Randomly cut springs in a harmonic chain of linked triangles: the zero-point energy

Atoms of mass 1 on the infinite chain of linked triangles (each triangle has a base AA and a tip B, and a link joins each base to the next) have one displacement x each. An A site (2/3 of all) has 1 tip bond, 1 base bond and 1 link bond, and a B site has 2 tip bonds. A bond costs ½K(x_i − x_j)², with K = 10 (tip), 10 (base) and 1 (link), and each site has a tether 5x². Independently, with probability 1/2, each bond is removed.
Bound the quantum ground-state energy per atom, e, with ħ = 1.

Bounds and ranges, including those in percent, are rounded outwards (lower ends down, upper ends up). Gaps and other percentages come from the printed bounds.

Let ξ = 1 or 0 be the factor on a bond's stiffness, so that ξ_k = ⟨ξᵏ⟩ = 1/2 for every k ≥ 1. With D the force-constant matrix in mass-weighted coordinates, e = ½ tr √D per atom. This is 2.669519 to 2.669520 if every ξ = 1, and 1.581138 to 1.581139 if every ξ = 0. It is jointly concave in the ξ's and, as a trace norm, jointly convex in their square roots. By Jensen's inequality, the uniform crystal with ξ = 1/2 gives e ≤ 2.214, and that with ξ = 1/4 = ⟨√ξ⟩² gives e ≥ 1.932. Raising one ξ lowers D^(−1/2), and with it the slope of e in any other, so e is also concave in the probability. Two pure domains thus give e ≥ 1/2 × 2.669519 + 1/2 × 1.581138 ≥ 2.125.

At most μ₀ = 1 mode per atom can have ω > 0. The moments μ_k = tr Dᵏ per atom are sums over closed walks on the springs. Staying on one has the weight K(1/m_i + 1/m_j), and stepping to another at the same atom ±K/m (a tether is a spring with one end fixed). Using one bond j times brings a factor ξ_j:
μ₁ = 10 + (62/3)ξ₁ = 61/3
μ₂ = 100 + (1240/3)ξ₁ + (1204/3)ξ₂ + (680/3)ξ₁² = 564
μ₃ = 1000 + 6200ξ₁ + 12040ξ₂ + 6800ξ₁² + (24008/3)ξ₃ + 12880ξ₁ξ₂ − 1600ξ₁³ = 56524/3
μ₄ = 10000 + (248000/3)ξ₁ + 240800ξ₂ + 136000ξ₁² + (960320/3)ξ₃ + 515200ξ₁ξ₂ − 64000ξ₁³ + (480016/3)ξ₄ + (1024640/3)ξ₁ξ₃ + 182400ξ₂² − 86000ξ₁²ξ₂ − (16000/3)ξ₁⁴ = 2059478/3

Now 2e sums ω over the modes, and μ_k sums ω²ᵏ. By Hölder's inequality, e ≤ ½√(μ₀μ₁) ≤ 2.2547 and e ≥ ½√(μ₁³/μ₂) ≥ 1.9303. Polynomials that are nonnegative for ω ≥ 0 and have no odd power beyond ω, summed over the modes, do better:
(ω − 3)²(ω − 6)²(ω² + 18ω + 99) = ω⁶ − 108ω⁴ + 6075ω² − 26244ω + 32076 ≥ 0, so 52488e ≤ 32076μ₀ + 6075μ₁ − 108μ₂ + μ₃, or e ≤ 2.1630.
ω(ω − 4)²(ω − 6)²(31ω³ + 620ω² + 4444ω + 12000) = 31ω⁸ − 3368ω⁶ + 137968ω⁴ − 3200256ω² + 6912000ω ≥ 0, so 13824000e ≥ 3200256μ₁ − 137968μ₂ + 3368μ₃ − 31μ₄, or e ≥ 2.1292.

Such polynomials with n double roots need the moments up to μ_2n, and the best roots are Gauss nodes. The moments are exact, from an expansion in the fluctuations of ξ with the listed number of terms.
n | μ_2n/μ_(2n−1) | terms | e ≥ | e ≤ | gap/upper bound | seconds from n − 1 to n
2 | 36.4 | 71 | 2.1370 | 2.1605 | 1.1% | 0.002
3 | 38.7 | 278 | 2.15646 | 2.15775 | 0.060% | 0.004
4 | 39.5 | 883 | 2.157605 | 2.157651 | 0.0021% | 0.005
5 | 39.9 | 2775 | 2.157635 | 2.157648 | 0.00060% | 0.01
6 | 40.1 | 7992 | 2.157646 | 2.157647 | 0.000046% | 0.03
In all, 2.157646 ≤ e ≤ 2.157647.

The random mixture lies 1.520% to 1.521% above two pure domains. At other probabilities, with n = 11:
probability | μ₁ | μ₂ | e ≥ | e ≤ | excess over domains
0.1 | 28.6 | 1016.8 | 2.572964 | 2.572965 | 0.479% to 0.480%
0.25 | 25.5 | 838.5 | 2.422520 | 2.422521 | 1.046% to 1.047%
0.75 | 91/6 | 1907/6 | 1.876568 | 1.876569 | 1.259% to 1.260%
0.9 | 181/15 | 2756/15 | 1.700907 | 1.700908 | 0.646% to 0.647%